The ³K terms of f⁶ with a reversed quadrupole force: a test of Hund's first rule by pair counting

Six electrons occupy the 14 states of one l = 3 shell, without spin–orbit coupling. They interact with the Slater–Condon parameters F₂ = −20, F₄ = 9 and F₆ = 1 (F₂ = F²/225, F₄ = F⁴/1089, F₆ = F⁶/7361.64, and F⁰ is dropped). Bound E, the lowest of the six ³K terms, and compare it with the term that Hund's rules pick.

Bounds are rounded outwards (lower ones down, upper ones up). Gaps and percentages come from the printed numbers.

H = Σ V_λ n_λ, where n_λ counts the pairs of orbital angular momentum λ, and the V_λ for λ = 0, 1, … are
¹S: 60 F₂ + 198 F₄ + 1716 F₆ = 2298
³P: 45 F₂ + 33 F₄ − 1287 F₆ = −1890
¹D: 19 F₂ − 99 F₄ + 715 F₆ = −556
³F: −10 F₂ − 33 F₄ − 286 F₆ = −383
¹G: −30 F₂ + 97 F₄ + 78 F₆ = 1551
³H: −25 F₂ − 51 F₄ − 13 F₆ = 28
¹I: 25 F₂ + 9 F₄ + F₆ = −418
Hund's term ⁷F occurs once and contains the determinant with m = 3, 2, 1, 0, −1, −2 up. That has n₁ = 15/7, n₃ = 5 and n₅ = 55/7, so E(⁷F) = −5745.

Minimizing ⟨H⟩ over mean n_λ ≥ 0, under conditions that every state obeys, bounds E from below. Of the 15 pairs, spin 1 makes Y = n₁ + n₃ + n₅ = S(S + 1)/2 + 3·6·4/8 = 10 triplets. L = 7 fixes X = 2 n₁ + 6 n₂ + 12 n₃ + 20 n₄ + 30 n₅ + 42 n₆ at 56 + 6·4·12 = 344. So E ≥ −13181, at n₁ = 83/14, n₅ = 57/14 and n₆ = 5. The squares of the charge and spin multipoles of rank k ≤ 6 can't be negative: G_k = 6 + 2 Σ R_k n_λ ≥ 0 and G′_k = 18 + 2 (Σ_(λ odd) − 3 Σ_(λ even)) R_k n_λ ≥ 0, with the 6j symbol R_k = 7(−1)^λ{3 3 λ; 3 3 k}. With v particles unpaired (the seniority), the quasi-spin Casimir gives n₀ = (6 − v)(10 − v)/28. The levels divide into 2 with v = 4 and 4 with v = 6, so n₀ ≤ 3/7.

Each step imposes the violated condition that raises the bound most.
1. G′₁ = 18 + (36 n₀ − 11 n₁ + 27 n₂ − 6 n₃ + 6 n₄ + 3 n₅ − 27 n₆)/6 is −40/3 there. Imposing G′₁ ≥ 0 gives E ≥ −10595, at n₁ = 9/2, n₂ = 10/9, n₅ = 11/2 and n₆ = 35/9. In its place, G₆ (which was −2.9) would give −10677 and G₃ (which was −2.3) would give −12222.
2. G₃ = 6 − (6 n₀ + 3 n₁ − n₂ − 3 n₃ − n₄ + 3 n₅ − n₆)/3 is −7/3 there. Imposing G₃ ≥ 0 gives E ≥ −9636, at n₁ = 15/4, n₂ = 10/9, n₃ = 7/6, n₅ = 61/12 and n₆ = 35/9.
Now all 12 hold. The linear program's multipliers give a certificate, in which no term after the first is negative in this sector. Using Σ n_λ = 15,
H = −28906/3 + 3836 n₀ + (6160/3) n₄ + 194 G′₁ + 411 G₃ + 652 (Y − 10) + (157/3) (X − 344) ≥ −28906/3.

The best ³K vector in 16 determinants, with n_λ ≈ 0.09, 1.95, 1.11, 2.85, 0.74, 5.20, 3.06, gives E ≤ −5174. Its excess of 4462 over −9636 comes from the certificate's terms (multiplier times value in the unrounded state), led by (6160/3)·0.736 for n₄ (34%), 194·6.68 for G′₁ (29%), 411·3.15 for G₃ (29%) and 3836·0.0934 for n₀ (8%). The linear program (2 ms) leaves a gap of 781% of 571, that vector's distance to ⁷F. For O cubic in the fermion operators, O†O + OO† ≥ 0 has no three-body part. These T1 and T2 conditions (90 ms) raise the bound to −6803 (gap 285%).
So −1058 ≤ E − E(⁷F) ≤ 571, with the lower bound from the run with T1 and T2, whose own certificate isn't printed. That leaves their order unproved.

Lower and upper bounds on the lowest term of each of these types, measured from ⁷F:
term | how many | linear program | + T1, T2 | at most
³F | 9 | −5636 | −3719 | −1997
³G | 7 | −5449 | −3278 | −525
³H | 9 | −5214 | −2662 | −965
³I | 6 | −4623 | −1922 | 328
³K | 6 | −3891 | −1058 | 571
³L | 3 | −3053 | −67 | 1670
³M | 3 | −2111 | 1067 | 2404
³N | 1 | −1065 | 2333 | 4368
³O | 1 | 87 | 3796 | 4577